Stability against breakup of charges (+2, +1, −1, −2, −1) of masses (5, 1.5, 1.5, 1.5, 1)

Five point charges move in continuous three-dimensional space, with H = Σ pᵢ²/2mᵢ + Σᵢ<ⱼ qᵢqⱼ/rᵢⱼ and ħ = 1. Particles 1 to 5 have charges +2, +1, −1, −2, −1 and masses 5, 1.5, 1.5, 1.5, 1. E is the bottom of the spectrum, at zero total momentum. Labels such as 13 name groups of particles. Is there a bound state, and by how much?

All bounds are rounded outwards (lower ones down, upper ones up). Percentages come from the printed numbers and, except the first trial function's, are rounded down.

By the HVZ theorem the continuum starts at the lowest breakup into two fragments. A trial energy proves binding only against lower bounds on those. A fragment with no attraction counts as 0, and a pair with attraction −g/r and ν = 1/mᵢ + 1/mⱼ has −g²/(2ν). Triples are bounded below by a verified local energy (Barta) or by their pairs, and quadruples by a splitting into triples. Upper bounds come from Gaussians or from their own breakups. Rounded outwards:
13: g = 2, ν = 13/15, energy [−2.307693, −2.307692]
14: g = 4, ν = 13/15, energy [−9.230770, −9.230769]
15: g = 2, ν = 1.2, energy [−1.666667, −1.666666]
23: g = 1, ν = 4/3, energy −0.375
24: g = 2, ν = 4/3, energy −1.5
25: g = 1, ν = 5/3, energy −0.3
123: [−2.311140, −2.307692], not shown to be below its pair 13
124: [−9.243440, −9.230769], not shown to be below its pair 14
125: [−1.669300, −1.666666], not shown to be below its pair 15
134: [−9.265760, −9.230769], not shown to be below its pair 14
135: [−2.925420, −2.919967], at least 26% below its pair 13
145: [−9.243200, −9.230769], not shown to be below its pair 14
234: [−1.502740, −1.500000], not shown to be below its pair 24
235: [−0.376175, −0.375000], not shown to be below its pair 23
245: [−1.502140, −1.500000], not shown to be below its pair 24
1234: [−9.682547, −9.605769]
1235: [−2.959266, −2.919990]
1245: [−9.586133, −9.530769]
1345: [−9.244161, −9.230769]
2345: [−1.502631, −1.500000]

The breakups are:
fragments | their charges | energy
235 + 14 | −1, 0 | [−9.606945, −9.605769]
145 + 23 | −1, 0 | [−9.618200, −9.605769]
1234 + 5 | 0, −1 | [−9.682547, −9.605769]
134 + 25 | −1, 0 | [−9.565760, −9.530769]
1245 + 3 | 0, −1 | [−9.586133, −9.530769]
124 + 35 | +1, −2 | [−9.243440, −9.230769]
1345 + 2 | −2, +1 | [−9.244161, −9.230769]
135 + 24 | 0, −1 | [−4.425420, −4.419967]
245 + 13 | −2, +1 | [−3.809833, −3.807692]
234 + 15 | −2, +1 | [−3.169407, −3.166666]
1235 + 4 | +1, −2 | [−2.959266, −2.919990]
123 + 45 | +2, −3 | [−2.311140, −2.307692]
125 + 34 | +2, −3 | [−1.669300, −1.666666]
2345 + 1 | −3, +2 | [−1.502631, −1.500000]
345 + 12 | −4, +3 | 0
The threshold is in [−9.682547, −9.605769].

A first trial function is exp(−Σ aᵢⱼrᵢⱼ²), with a₁₃ = 0.010, a₁₄ = 6.0, a₁₅ = 0.0053, a₂₃ = 0.16, a₂₄ = 0.0043, a₂₅ = 6.9×10⁻⁴ and the rest zero. Its kinetic energy is (3/2)Σaν ≈ (3/2)(0.010 × 13/15 + 6.0 × 13/15 + 0.0053 × 1.2 + 0.16 × 4/3 + 0.0043 × 4/3 + 6.9×10⁻⁴ × 5/3) ≈ 8.15. Each ⟨1/r⟩ is √(8/(πΩ)), where Ω is the pair's resistance in a network of conductances aᵢⱼ: Ω₁₂ = 69.84, Ω₁₃ = 67.74, Ω₁₄ = 0.1666, Ω₁₅ = 167.9, Ω₂₃ = 6.124, Ω₂₄ = 69.90, Ω₂₅ = 221.6, Ω₃₄ = 67.82, Ω₃₅ = 220.5, Ω₄₅ = 168.0. The potential energy is 2 × 0.1909 − 2 × 0.1939 − 4 × 3.910 − 2 × 0.1232 − 0.6448 − 2 × 0.1909 − 0.1072 + 2 × 0.1938 + 0.1075 + 2 × 0.1231 ≈ −16.28. The total, about −8.13, is 16% short of −9.682547.

Sums of such Gaussians, with every aᵢⱼ locally optimized as a random search adds terms, under a growing cap on their widths, give in ball arithmetic the upper bounds U. Margins are relative, and rounded down.
Gaussians | U | margin below −9.682547 | below −9.605769 (no proof) | seconds
1 | −8.1509 | −15.9% | −15.2% | 0.09
4 | −9.5339 | −1.54% | −0.749% | 0.4
12 | −9.6009 | −0.844% | −0.0507% | 1.2
35 | −9.605465 | −0.797% | −0.00317% | 2.5
100 | −9.605533 | −0.796% | −0.00246% | 6.3
300 | −9.605705 | −0.794% | −6.67×10⁻⁴% | 30

The best U stays 6.4×10⁻⁵ above the fragments' upper bound, with ⟨r₃₅⟩ = 220 in the last trial state. So no binding is found, though these bounds don't exclude it. A separate splitting of H into triples gives E ≥ −9.769, so the binding energy is at most 0.164.